Bounds from concavity in the Hubbard model with exchange on the dimerized zigzag ladder at n = 1

Spin-½ electrons move on an infinite one-dimensional lattice with sites A and B in each cell. Each cell's bonds, with the far end's cell offset in brackets, are of three types:
  α (strong): A–B, with t = 1, J = 0.4
  β (weak): B–A(1), with t = 0.7, J = 0.2
  γ (second neighbours): A–A(1), B–B(1), with t = −0.3, J = 0.04
Each site has four bonds.

  H = Σ_bonds [−t T_ij + J S_i·S_j] + Σ_sites U d_i,

with T_ij = Σ_σ (c†_iσ c_jσ + h.c.), n_i = n_i↑ + n_i↓, d_i = n_i↑ n_i↓ and S_i the spin at i. Here U = 1. There is n = 1 electron per site, and e is the ground-state energy per site. What do energy bounds at other values of U prove about w = ⟨∂H/∂U⟩ per site, in any ground state at U = 1?

Bounds on e and w are rounded outwards (lower ones down, upper ones up). Gaps come from the printed numbers.

Here w = ⟨d_i⟩, averaged over equivalent terms. The ground state at U = 1 is a trial state at any other U, so e(U) ≤ e(1) + (U − 1)w. A lower bound at a larger U therefore limits w from below, and one at a smaller U from above.

Lower bounds come from Anderson's argument. In a symmetry-averaged state equivalent terms have equal means, so one cell of H − μ Σ n_i has the same mean as any cluster operator h with the same total coefficient for each type of term. That mean is at least the lowest level of h over all particle numbers. All sites are equivalent. The coefficients are optimized on the sites A0 B0 A1 B1, and then on A0 B0 A1 B1 A2 B2 A3 B3, there with T_ij and S_i·S_j allowed on further pairs, in 8 s a point. Sites are named by position, so B1 is site B of cell 1. Upper bounds are from matrix-product states of bond dimension up to 56. The gap between the two is given relative to the energy that the upper bound gains over uncorrelated sites, filled at random so as to minimize just the on-site terms. These have energy 0.

At U = 1, with sites numbered from 1 as listed, the coefficients on four sites, at μ = 0, round to
  h = −(T_12 + T_34)/2 − 0.7 T_23 + 0.6(T_13 + T_24)/2 + 0.4(S_1·S_2 + S_3·S_4)/2 + 0.2 S_2·S_3 + 0.08(S_1·S_3 + S_2·S_4)/2 + 0.26(d_1 + d_4)/2 + 1.74(d_2 + d_3)/2 + 0.01(n_1 + n_4)/2 − 0.01(n_2 + n_3)/2.
With 0, 1, 2, … electrons the lowest levels are about 0.00, −0.76, −1.34, −1.73, −2.141, −1.92, −1.68, 0.08, 2.00. The proved minimum gives e ≥ −2.1415/2 ≥ −1.0708.

At U = 2, the coefficients on four sites, at μ = 0, round to
  h = −(T_12 + T_34)/2 − 0.7 T_23 + 0.6(T_13 + T_24)/2 + 0.4(S_1·S_2 + S_3·S_4)/2 + 0.2 S_2·S_3 + 0.08(S_1·S_3 + S_2·S_4)/2 + 0.5(d_1 + d_4)/2 + 3.5(d_2 + d_3)/2 + 0.43(n_1 + n_4)/2 − 0.43(n_2 + n_3)/2.
The levels are about 0.00, −0.95, −1.51, −1.63, −1.793, −1.27, −0.71, 1.46, 4.00. The proved minimum gives e ≥ −1.7935/2 ≥ −0.8968. A separate certificate, not shown, has less rounded coefficients, and its own minimum over all particle numbers gives −0.8967.

The table's other lower bounds, including all those on 8 sites, come from separate certificates that are not shown. Unless stated otherwise, what follows uses the better lower bound in each row.
U | lower bound, 4 sites | lower bound, 8 sites | upper bound | gap
0 | −1.2861 | −1.2036 | – | –
0.25 | −1.2282 | −1.1461 | – | –
0.5 | −1.1731 | −1.0915 | −1.0803 | 1.0%
0.75 | −1.1206 | −1.0399 | – | –
1 | −1.0708 | −0.9912 | −0.9815 | 0.99%
1.5 | −0.9788 | −0.9026 | – | –
2 | −0.8967 | −0.8255 | −0.8195 | 0.73%
3 | −0.7608 | −0.7018 | – | –
4 | −0.6575 | −0.6110 | – | –

The chords from U = 1 are:
  to 0: w ≤ (−0.9815 + 1.2036) ≤ 0.223
  to 0.25: w ≤ (−0.9815 + 1.1461)/0.75 ≤ 0.220
  to 0.5: w ≤ (−0.9815 + 1.0915)/0.5 ≤ 0.220
  to 0.75: w ≤ (−0.9815 + 1.0399)/0.25 ≤ 0.234
  to 1.5: w ≥ (−0.9026 + 0.9815)/0.5 ≥ 0.157
  to 2: w ≥ (−0.8255 + 0.9815) ≥ 0.156
  to 3: w ≥ (−0.7018 + 0.9815)/2 ≥ 0.139
  to 4: w ≥ (−0.6110 + 0.9815)/3 ≥ 0.123
So 0.157 ≤ w ≤ 0.220, from U = 1.5 and 0.25. The trial state has 0.185 (uncertified). With four sites the range is 0.110 to 0.305. The short chord to 0.75 is not the best, and over so small a step the gap 0.0097 amounts to 0.039 in w.

At U = 0.5 the best chords go to 1 and 0: w ≥ (−0.9912 + 1.0803)/0.5 ≥ 0.178 and w ≤ (−1.0803 + 1.2036)/0.5 ≤ 0.247, against 0.210 in the trial state.
At U = 2 the best chords go to 3 and 1.5: w ≥ (−0.7018 + 0.8195) ≥ 0.117 and w ≤ (−0.8195 + 0.9026)/0.5 ≤ 0.167, against 0.140 in the trial state.
Thus w falls by at least 0.011 from U = 0.5 to 2. Concavity also fills in the table: e(1.25) is at least the average of −0.9912 and −0.9026, so at least −0.9469, and at most −0.9815 + 0.25 × (0.220) ≤ −0.9265.